One electron on the bare nuclei of C₄H₇NO (SMILES CCCN=C=O)

The 13 nuclei of C₄H₇NO are fixed by this idealized Z-matrix, in bohr and degrees:
C1
C2 C1 2.9
C3 C2 2.9 C1 113
N4 C3 2.8 C2 109 C1 70
C5 N4 2.2 C3 114 C2 180
O6 C5 2.2 N4 180
H7 C1 2.05 C2 110 C3 180
H8 C1 2.05 C2 111 C3 −65
H9 C1 2.05 C2 111 C3 60
H10 C2 2.05 C1 109 H7 −60
H11 C2 2.05 C1 109 H7 55
H12 C3 2.1 C2 109 C1 −170
H13 C3 2.1 C2 110 C1 −55
One nonrelativistic electron in ℝ³ has H = −½Δ − Σ Zᵢ/rᵢ in atomic units. We enclose the deepest levels of this ion, C₄H₇NO⁴⁵⁺.

Bounds are rounded outwards (lower ones down, upper ones up). Percentages come from the printed numbers.

Near a nucleus Z, the other 12 attract by Φ + U₁ + U₂ + …, where the multipole Uₗ has the angular mean square (Mₗrˡ)²/(2l+1), so M₁ is the field. Its 1s level should be near e = −Z²/2 − Φ. Distances are shown rounded, but all sums use them unrounded.
C1: Φ = 6/2.9 + 6/4.84 + 7/5.81 + 6/7.81 + 8/9.89 + 3×1/2.05 + 2×1/4.06 + 1/6.61 + 1/5.25 ≈ 8.390, so e ≈ −26.390. The fields, 0.71 from C2, 0.26 from C3, 0.24 from H7, 0.24 from H8 and 8 more, combine to M₁ = 1.13; M₂ = 0.209 and M₃ = 0.192.
C2: Φ = 2×6/2.9 + 7/4.64 + 6/6.64 + 8/8.74 + 1/4.08 + 2×1/4.11 + 2×1/2.05 + 1/4.10 + 1/4.12 ≈ 9.659, so e ≈ −27.659. The fields, 0.71 from C1, 0.71 from C3, 0.33 from N4, 0.24 from H10 and 8 more, combine to M₁ = 1.06; M₂ = 0.232 and M₃ = 0.220.
C3: Φ = 6/4.84 + 6/2.9 + 7/2.8 + 6/4.21 + 8/6.10 + 1/6.60 + 1/5.40 + 1/5.33 + 1/4.03 + 1/4.13 + 2×1/2.1 ≈ 10.514, so e ≈ −28.514. The fields, 0.89 from N4, 0.71 from C2, 0.34 from C5, 0.26 from C1 and 8 more, combine to M₁ = 1.04; M₂ = 0.325 and M₃ = 0.238.
N4: Φ = 6/5.81 + 6/4.64 + 6/2.8 + 6/2.2 + 8/4.4 + 1/7.60 + 1/5.32 + 1/6.64 + 1/4.90 + 1/6.43 + 1/4.03 + 1/4.12 ≈ 10.335, so e ≈ −34.835. The fields, 1.2 from C5, 0.77 from C3, 0.41 from O6, 0.28 from C2 and 8 more, combine to M₁ = 1.30; M₂ = 0.726 and M₃ = 0.328.
C5: Φ = 6/7.81 + 6/6.64 + 6/4.21 + 7/2.2 + 8/2.2 + 1/9.69 + 1/7.26 + 1/8.31 + 1/6.99 + 1/8.24 + 1/4.85 + 1/4.91 ≈ 10.953, so e ≈ −28.953. The fields, 1.7 from O6, 1.4 from N4, 0.34 from C3, 0.14 from C2 and 8 more, combine to M₁ = 0.532; M₂ = 1.48 and M₃ = 0.046.
O6: Φ = 6/9.89 + 6/8.74 + 6/6.10 + 7/4.4 + 6/2.2 + 1/11.8 + 1/9.32 + 2×1/10.2 + 1/9.13 + 1/6.36 + 1/6.39 ≈ 7.406, so e ≈ −39.406. The fields, 1.2 from C5, 0.36 from N4, 0.16 from C3, 0.079 from C2 and 8 more, combine to M₁ = 1.97; M₂ = 0.687 and M₃ = 0.279.

Cutting space into disjoint balls and their exterior, with Neumann conditions, lowers every level. For a nucleus alone in a ball of radius d, the slopes of hydrogen's regular s and p solutions at Zd give floors, in units of Z²: O (d = 1) has its first two levels above −0.501×64 and −0.159×64; N (d = 0.8) has its first two levels above −0.503×49 and −0.181×49; C (d = 0.8) has its first two levels above −0.509×36 and −0.193×36; H (d = 0.6) has no level under −2.557. In C5's ball the others attract by at most Σ Z/(distance − 0.8) ≈ 6/7.01 + 6/5.84 + 6/3.41 + 7/1.4 + 8/1.4 + 1/8.89 + 1/6.46 + 1/7.51 + 1/6.19 + 1/7.44 + 1/4.05 + 1/4.11, which rounds up to 15.6. The exterior's potential is harmonic, so it is lowest on some ball's surface. For each ball, here are that attraction, the floors under its first two levels, and the floor under the potential on its surface.
ball | others | first | second | surface
C1 | 10.9 | −29.3 | −17.9 | −18.4
C2 | 12.7 | −31.1 | −19.7 | −20.2
C3 | 13.9 | −32.3 | −20.9 | −21.4
N4 | 13.9 | −38.6 | −22.8 | −22.7
C5 | 15.6 | −34.0 | −22.6 | −23.1
O6 | 10.7 | −42.8 | −20.9 | −18.7
H13 (the worst H) | 13.2 | −15.8 | – | −14.9
So at most 6 levels lie under ρ = −23.1, set by C5's surface, and the ground energy is at least −42.8, against −1058 for the united atom.

With that count, Temple's lower bound lies about σ²/(−23.1 − e) under the energy of a trial function with variance σ². A plain 1s has σ² ≈ M₁²/Z² + 9M₂²/2Z⁴ + 45M₃²/Z⁶. The factor 1 + Σ Uₗ(1/(lZ²) + r/((l+1)Z)), over l ≤ L, cancels those multipoles and gains about 9M₁²/4Z⁴ + 15M₂²/2Z⁶ + 525M₃²/8Z⁸.
C1: σ² ≈ 1.13²/36 + 0.209²/288 + 0.192²/1037 ≈ 0.036, and with every remainder bounded it is at most 0.037, costing 0.037/3.29 = 0.011. Polarizing gains 0.0022 + 7.0×10⁻⁶ + 1.4×10⁻⁶, and leaves σ² ≤ 0.00037, 0.00011, 5.9×10⁻⁵ for L = 1, 2, 3.
C2: σ² ≈ 1.06²/36 + 0.232²/288 + 0.220²/1037 ≈ 0.031, and with every remainder bounded it is at most 0.032, costing 0.032/4.56 = 0.0070. Polarizing gains 0.0020 + 8.7×10⁻⁶ + 1.9×10⁻⁶, and leaves σ² ≤ 0.00033, 0.00011, 4.2×10⁻⁵ for L = 1, 2, 3.
C3: σ² ≈ 1.04²/36 + 0.325²/288 + 0.238²/1037 ≈ 0.030, and with every remainder bounded it is at most 0.031, costing 0.031/5.41 = 0.0057. Polarizing gains 0.0019 + 1.7×10⁻⁵ + 2.2×10⁻⁶, and leaves σ² ≤ 0.00051, 0.00012, 4.2×10⁻⁵ for L = 1, 2, 3.
N4: σ² ≈ 1.30²/49 + 0.726²/534 + 0.328²/2614 ≈ 0.036, and with every remainder bounded it is at most 0.036, costing 0.036/11.7 = 0.0031. Polarizing gains 0.0016 + 3.4×10⁻⁵ + 1.2×10⁻⁶, and leaves σ² ≤ 0.0011, 8.4×10⁻⁵, 2.8×10⁻⁵ for L = 1, 2, 3.
C5: σ² ≈ 0.532²/36 + 1.48²/288 + 0.046²/1037 ≈ 0.015, and with every remainder bounded it is at most 0.017, costing 0.017/5.85 = 0.0029. Polarizing gains 0.00049 + 0.00035 + 8.3×10⁻⁸, and leaves σ² ≤ 0.0082, 0.00016, 0.00017 for L = 1, 2, 3.
O6: σ² ≈ 1.97²/64 + 0.687²/910 + 0.279²/5825 ≈ 0.061, and with every remainder bounded it is at most 0.062, costing 0.062/16.3 = 0.0038. Polarizing gains 0.0021 + 1.4×10⁻⁵ + 3.0×10⁻⁷, and leaves σ² ≤ 0.00075, 6.0×10⁻⁵, 4.0×10⁻⁵ for L = 1, 2, 3.

Lehmann's method treats the 6 functions together: if (H−λ)(H−ρ) is negative on the span of m of them, m levels lie between λ and ρ. Terms between sites are bounded by Cauchy–Schwarz. This and Ritz's upper bounds take 0.8 s of interval arithmetic. The table has each level's enclosure without polarization, its widths before rounding as L grows, and the best enclosure.
level | near | L=0 | widths at L=1, 2, 3 | best | width/Φ
1 | O6 | [−39.4101, −39.4062] | 5×10⁻⁵, 3×10⁻⁶, 2×10⁻⁶ | [−39.408430, −39.408427] | 4×10⁻⁵%
2 | N4 | [−34.8379, −34.8347] | 9×10⁻⁵, 7×10⁻⁶, 2×10⁻⁶ | [−34.836425, −34.836422] | 3×10⁻⁵%
3 | C5 | [−28.9554, −28.9525] | 0.001, 4×10⁻⁵, 4×10⁻⁵ | [−28.95346, −28.95341] | 0.0005%
4 | C3 | [−28.5199, −28.5140] | 9×10⁻⁵, 2×10⁻⁵, 7×10⁻⁶ | [−28.515988, −28.515979] | 9×10⁻⁵%
5 | C2 | [−27.6665, −27.6594] | 7×10⁻⁵, 2×10⁻⁵, 9×10⁻⁶ | [−27.661440, −27.661430] | 0.0001%
6 | C1 | [−26.401, −26.389] | 0.0001, 3×10⁻⁵, 2×10⁻⁵ | [−26.39207, −26.39205] | 0.0002%

The C levels spread over at least 2.56, from C5 up to C1. To more digits C1's e is in [−26.3898014, −26.3898013], so level 6 lies between 0.00224 and 0.00227 below it. The balls' −42.8 was 8.6% too low.